Six pairs in 10 random-matrix levels, with constant pairing

A grain has 10 twofold levels at ε₁, …, ε₁₀ = 0, 0.6, 1.8, 2.3, 4.2, 4.8, 5.4, 6.6, 8.7, 9. With b_i† creating a pair in level i and n_i = b_i†b_i = 0 or 1, H = Σ 2ε_i n_i − Σ G_ij b_i†b_j, where G_ij = 0.3 for all i and j. Bound the lowest energy E of 12 electrons that are all paired (210 states).

Bounds are rounded outwards (lower ones down, upper ones up). Gaps come from the printed numbers.

The best single filling of six levels gives E ≤ 27.4 − 1.8 = 25.6. Second-order perturbation theory lowers that by 0.3²/1.2 + 0.3²/2.4 + 0.3²/3.6 + 0.3²/4.8 + … (24 terms) ≈ 0.324, to 25.276, which the bounds below show to be over E. ⟨H⟩ is linear in the positive matrix P_ij = ⟨b_i†b_j⟩ of trace 6, and a single pair's energies are ≥ −0.55, 0.89, 3.22, 4.36, 8.03, …, so E ≥ 6·(−0.55) = −3.30. Yang's cap of 6·5/10 = 3 on P's eigenvalues gives E ≥ 3·(−0.55) + 3·0.89 ≥ 1.02.

Projected BCS gives E ≤ 25.1163 and diagonalization gives E ≤ 25.0913, a gain of 0.5087 on the single filling, and gaps are shares of that. Minimizing ⟨H⟩ under more and more conditions that every state obeys (⪰ 0 marks a Gram matrix) gives lower bounds:
(1) P ⪰ 0, ⟨n_i⟩ ≤ 1 and Σ⟨n_i⟩ = 6 (55 moments, 20 ms): E ≥ 14.1237, gap 2156%. This optimum has |P(1,2)| = 1.00, above √((1 − ⟨n₁⟩)(1 − ⟨n₂⟩)) = √((1 − 1.00)(1 − 1.00)), which (2) forbids.
(2) Holes, ⟨b_i b_j†⟩ ⪰ 0 (55 moments, 30 ms): E ≥ 25.0565, gap 6.8%.
(3) Positive density matrices for all 45 sets of two levels (100 moments, 0.1 s): E ≥ 25.0565, no gain to these digits.
(4) ⟨n_i n_j⟩ ⪰ 0 and Σ_j ⟨n_i n_j⟩ = 6⟨n_i⟩ (100 moments, 0.1 s): E ≥ 25.0765, gap 2.9%.
(5) The 20 matrices ⟨m b_i†b_j + (1 − m) b_j b_i†⟩ ⪰ 0, with m = n_k or 1 − n_k and i, j ≠ k (100 moments, 0.2 s): E ≥ 25.0767, gap 2.9%.
(6) Both halves of (5) separately, with Σ_(k≠i,j) ⟨n_k b_i†b_j⟩ = 5 P_ij for i ≠ j (460 moments, 0.4 s): E ≥ 25.0826, gap 1.7%.
At (5), dropping (2) gives 25.0515, (3) gives 25.0565 and (4) gives 25.0719.

Some of the moments at some of these optima (uncertified), beside the trial states':
optimum | (1) | (2) | (4) | (6) | projected BCS | diagonalization
⟨n₁⟩ | 1.00 | 0.99 | 1.00 | 1.00 | 1.00 | 1.00
⟨n₃⟩ | 1.00 | 0.99 | 0.99 | 0.99 | 0.99 | 0.99
⟨n₄⟩ | 1.00 | 0.99 | 0.99 | 0.99 | 0.99 | 0.99
⟨n₅⟩ | 1.00 | 0.94 | 0.95 | 0.95 | 0.95 | 0.95
⟨n₆⟩ | 0.55 | 0.84 | 0.87 | 0.87 | 0.89 | 0.87
⟨n₇⟩ | 0.27 | 0.18 | 0.16 | 0.16 | 0.14 | 0.16
⟨n₈⟩ | 0.11 | 0.05 | 0.04 | 0.04 | 0.03 | 0.03
⟨n₉⟩ | 0.04 | 0.01 | 0.01 | 0.01 | 0.01 | 0.01
⟨n₁₀⟩ | 0.03 | 0.01 | 0.01 | 0.01 | 0.01 | 0.01
P(6,1) | 0.74 | 0.03 | 0.02 | 0.02 | 0.02 | 0.02
P(6,5) | 0.74 | 0.10 | 0.08 | 0.08 | 0.07 | 0.08
P(6,7) | 0.39 | 0.33 | 0.31 | 0.30 | 0.26 | 0.29
P(6,8) | 0.24 | 0.17 | 0.13 | 0.13 | 0.14 | 0.13
P(6,10) | 0.14 | 0.07 | 0.06 | 0.06 | 0.07 | 0.06
P's top eigenvalue | 6.00 | 1.29 | 1.24 | 1.23 | 1.22 | 1.23

So E is 25.0826 to 25.0913, with the lower bound from step (6), whose own certificate isn't printed. Other sectors are bounded by separate runs of step (6) and of the trial states. With levels 6 and 7 blocked by single electrons (energy 4.8 + 5.4) and five pairs in the rest, the total is 26.3562 to 26.3567. Breaking that pair changes the energy by 1.2649 to 1.2741, against 0.6 without interaction. With levels 5 and 7 blocked by single electrons (energy 4.2 + 5.4) and five pairs in the rest, the total is 26.9429 to 26.9434. Breaking that pair changes the energy by 1.8516 to 1.8608, against 1.2 without interaction.